Cutting the dication of calicene into fragments: lower bounds in the Hubbard model

The neutral parent is C₈H₆, with the SMILES C1=CC(=C2C=C2)C=C1. Its eight carbons, numbered in that order, have one π orbital each, and the nine bonds are 1–2–3–4–5–6, 7–8, 1–8, 3–7 and 4–6. The Hamiltonian is H = −t Σ hᵢⱼ + U Σ nᵢ↑nᵢ↓, where hᵢⱼ = Σσ (c†ᵢσ cⱼσ + h.c.) hops along a bond. Here t = 1 and U = 6, so energies are in units of t.

We bound E₀, the lowest energy of this finite lattice model with six π electrons, using interacting pieces of at most six atoms.

Bounds are rounded outwards (lower ones down, upper ones up). Gaps and percentages come from the printed numbers.

From above, the best determinant found, which breaks spin symmetry with |n↑ − n↓| up to 0.83, gives −4.876 and a Lanczos vector of spin 1 over 3136 determinants gives E₀ ≤ −6.372, with a hopping energy of −7.93. For a lower bound, put xᵢ = nᵢ − 1 and qᵢ = xᵢ²/2. Since Σxᵢ = −2, the on-site terms equal 6Σqᵢ − 6, and any multiple μ(Σxᵢ + 2) can be subtracted. If H is cut into pieces, E₀ is at least the sum of their lowest eigenvalues, each taken over all electron numbers N and spins S (Anderson's bound).

Start with the stars (an atom and its neighbours). A piece that lies inside a larger one is dropped. Each term is shared equally among those of the six pieces that contain it. Here μ = −1.8, which leaves a constant of −2.4. Like pieces share a row.

piece | how many | N, S | energy ≥
−0.5(h₁₂ + h₂₃) + 2(q₁ + q₂) + 1.5q₃ + 0.6(x₁ + x₂) + 0.45x₃ | 2 | 3, 1/2 | −0.652
−0.5(h₁₂ + h₁₈) + 2(q₁ + q₂ + q₈) + 0.6(x₁ + x₂ + x₈) | 2 | 3, 1/2 | −0.619
−0.5(h₂₃ + h₃₄ + h₃₇) + 2(q₂ + q₇) + 1.5q₃ + 3q₄ + 0.6(x₂ + x₇) + 0.45x₃ + 0.9x₄ | 1 | 4, 1 | −0.839
−0.5h₃₄ − (h₄₅ + h₄₆ + h₅₆) + 1.5q₃ + 3q₄ + 6(q₅ + q₆) + 0.45x₃ + 0.9x₄ + 1.8(x₅ + x₆) | 1 | 3, 1/2 | −2.167

So E₀ ≥ −2.4 − 2×0.652 − 2×0.619 − 0.839 − 2.167 = −7.948. The pieces' ground states disagree: ⟨h₃₄⟩ is 0.55 in {3, 4, 5, 6} but 0.77 in {2, 3, 4, 7} (the symmetry-averaged trial state has 0.57), and ⟨q₄⟩ is 0.039 in {2, 3, 4, 7} but 0.227 in {3, 4, 5, 6} (the trial state has 0.200). Moving a little of a term to the piece where it contributes the higher energy raises the sum.

The next table tunes the shares, then adds a free-electron piece that spans the whole graph (its minimum is −Σ|one-electron levels|), and then lets overlapping pieces trade terms Sᵢ·Sⱼ, xᵢxⱼ and longer hops that cancel in the sum. Each entry has its own tuned μ.

pieces | how many | atoms in each | equal | tuned | free piece | trades | gap/hopping energy | seconds
bonds | 9 | 2 | −9.736 | −9.486 | −8.407 | −8.407 | 26% | 0.6
stars | 6 | 3–4 | −7.905 | −7.428 | −7.401 | −7.109 | 9.3% | 1.1
connected triples | 10 | 3 | −8.653 | −8.179 | −7.938 | −7.441 | 13% | 1.2
connected sets of four | 13 | 4 | −8.288 | −7.204 | −7.204 | −6.807 | 5.5% | 3.1
bonds with all their neighbours | 6 | 4–6 | −7.773 | −7.096 | −7.096 | −6.693 | 4.0% | 6.9

For the bonds with all their neighbours, the three steps remove 48%, 0% and 29% of the equal shares' gap.

Here is a whole certificate on the bonds with all their neighbours, with the shares from the column “tuned” rounded. Here μ = −2.1, which leaves a constant of −1.8. Two pieces are left with no terms. Copies are images under the symmetries of H. A piece's slack is its mean in the symmetry-averaged trial state less its bound.

piece | copies | N, S | energy ≥ | slack
−0.3(h₁₂ + h₃₇) − 0.55h₂₃ − 0.15h₃₄ + 0.8(q₁ + q₇) + 2.8q₂ + 2.4q₃ + 0.35x₁ + 1.1x₂ + 0.8x₃ + 0.25x₇ | 2 | 5, 1/2 | −0.779 | 0.182
−0.7(h₁₂ + h₇₈) − h₁₈ + 5.2(q₁ + q₈) + 2(q₂ + q₇) + 1.75(x₁ + x₈) + 0.6(x₂ + x₇) | 1 | 4, 0 | −1.345 | 0.325
−0.15(h₂₃ + h₃₇) − 0.7h₃₄ − (h₄₅ + h₄₆ + h₅₆) + 0.4(q₂ + q₇) + 1.2q₃ + 6(q₄ + q₅ + q₆) + 0.15(x₂ + x₇) + 0.5x₃ + 2.1(x₄ + x₅ + x₆) | 1 | 4, 0 | −2.436 | 0.078

So E₀ ≥ −1.8 − 2×0.779 − 1.345 − 2.436 = −7.139. The slacks of all copies add up to 0.767, which is this certificate's gap, and 47% of that lies in the piece on {1, 2, 3, 4, 7} and its image. The best entry in the table of all the cuts gives −6.693 ≤ E₀ ≤ −6.372.